The best order of 6 unequal ions in a linear harmonic trap

6 classical particles move on the x axis: 4 of kind A (charge q = 1, trap energy 0.5x²) and 2 of kind B (charge q = 4, trap energy 2x²). A pair at distance r adds qq′/r. Find the order in the ground state, and enclose its energy E₀.

Bounds, including the cost of other orders, are rounded outwards (lower ones down, upper ones up), and the closest rival's energy down and its slack up. Percentages come from the printed bounds.

Clusters first. Write each trap energy as kx²/2. The k total 12, so Lagrange's identity bounds the trap energy below by Σ_pairs kk′r²/24, and each pair can be minimized alone.
pair | number | energy | best r | minimum
AA | 6 | (1/24)r² + 1/r | 2.289 | 0.65519
AB | 8 | (1/6)r² + 4/r | 2.289 | 2.62074
BB | 1 | (2/3)r² + 16/r | 2.289 | 10.48297
So E₀ ≥ 35.38. The sum of a triple's three such pair energies has the minimum (certified as below) AAA 2.1930 (×4), ABA 6.2475 (×12), ABB 16.8455 (×4). Each pair lies in 4 triples, and dividing the total by 4 gives E₀ ≥ 37.78. The 15 clusters of 4, divided by 6, give 40.01. The 6 clusters of 5, divided by 4, give 41.92.

In a fixed order each pair energy is convex in x′ − x, so it lies above its tangent at trial positions, a constant force qq′/r². The particles then decouple. With G the net force on one from the others, minimizing kx²/2 − Gx gives E ≥ E_trial − Σ (kx − G)²/(2k) for that whole order. Take AABBAA at −2.8, −2, −0.8, 0.8, 2, 2.8. For each later particle, a row gives the distance, the pair energy and the force on that particle.
A₁ | 0.8, 1.25, 1.563 | 2, 2, 1 | 3.6, 1.111, 0.309 | 4.8, 0.208, 0.043 | 5.6, 0.179, 0.032
A₂ | 1.2, 3.333, 2.778 | 2.8, 1.429, 0.51 | 4, 0.25, 0.063 | 4.8, 0.208, 0.043
B₃ | 1.6, 10, 6.25 | 2.8, 1.429, 0.51 | 3.6, 1.111, 0.309
B₄ | 1.2, 3.333, 2.778 | 2, 2, 1
A₅ | 0.8, 1.25, 1.563
particle | G | kx | slack
A₁ | −2.947 | −2.8 | 0.011
A₂ | −1.831 | −2 | 0.014
B₃ | −3.291 | −3.2 | 0.0010
B₄ | 3.291 | 3.2 | 0.0010
A₅ | 1.831 | 2 | 0.014
A₆ | 2.947 | 2.8 | 0.011
The rows' pair energies sum to 4.748 + 5.22 + 12.54 + 5.333 + 1.25, and the trap adds 14.400. The minimum for AABBAA is therefore in [43.439, 43.492].

trial for AABBAA | lower | upper | gap/E₀
equal spacing 1.1 from −2.75, matched to the equilibrium | 25 | 46 | 48%
equilibrium rounded to 0.1 | 43.439 | 43.492 | 0.12%
equilibrium rounded to 0.01 | 43.4858 | 43.4870 | 0.0028%
equilibrium rounded to 0.001 | 43.486718 | 43.486735 | 3.9×10⁻⁵%
Measured from the final upper bound, the cluster bounds leave 19%, 13%, 8.0% and 3.6%.

The closest rival, AAABBA, taken at −2.9, −2.1, −1.4, −0.3, 1.3, 2.7, has the unbalanced forces 0.043, −0.002, −0.029, −0.362, 0.131, −0.08, so it can't go below its energy less its slack, 43.768 − 0.024 = 43.744. Certifying all 9 orders (up to reflection) at their equilibria, in interval arithmetic, took 0.01 s.
rank | order | spacings | E, at least
1 | AABBAA | 0.83, 1.19, 1.61, 1.19, 0.83 | 43.486731
2 | AAABBA | 0.79, 0.69, 1.09, 1.62, 1.38 | 43.762
3 | AABABA | 0.82, 1.18, 1.07, 1.09, 1.37 | 43.819
4 | ABAABA | 1.36, 1.04, 0.62, 1.04, 1.36 | 44.313
5 | AAABAB | 0.79, 0.69, 1.08, 1.07, 1.12 | 44.477
6 | AAAABB | 0.77, 0.66, 0.63, 1.04, 1.66 | 44.64
7 | AABAAB | 0.82, 1.17, 1.03, 0.62, 1.08 | 44.69
8 | ABAAAB | 1.36, 1.02, 0.59, 0.60, 1.06 | 45.25
9 | BAAAAB | 1.04, 0.58, 0.56, 0.58, 1.04 | 46.23
The first equilibrium's energy is at most 43.486732. So 43.486731 ≤ E₀ ≤ 43.486732, and the ground state is AABBAA. Any inequivalent order costs at least 0.27 more, about 0.62% of E₀.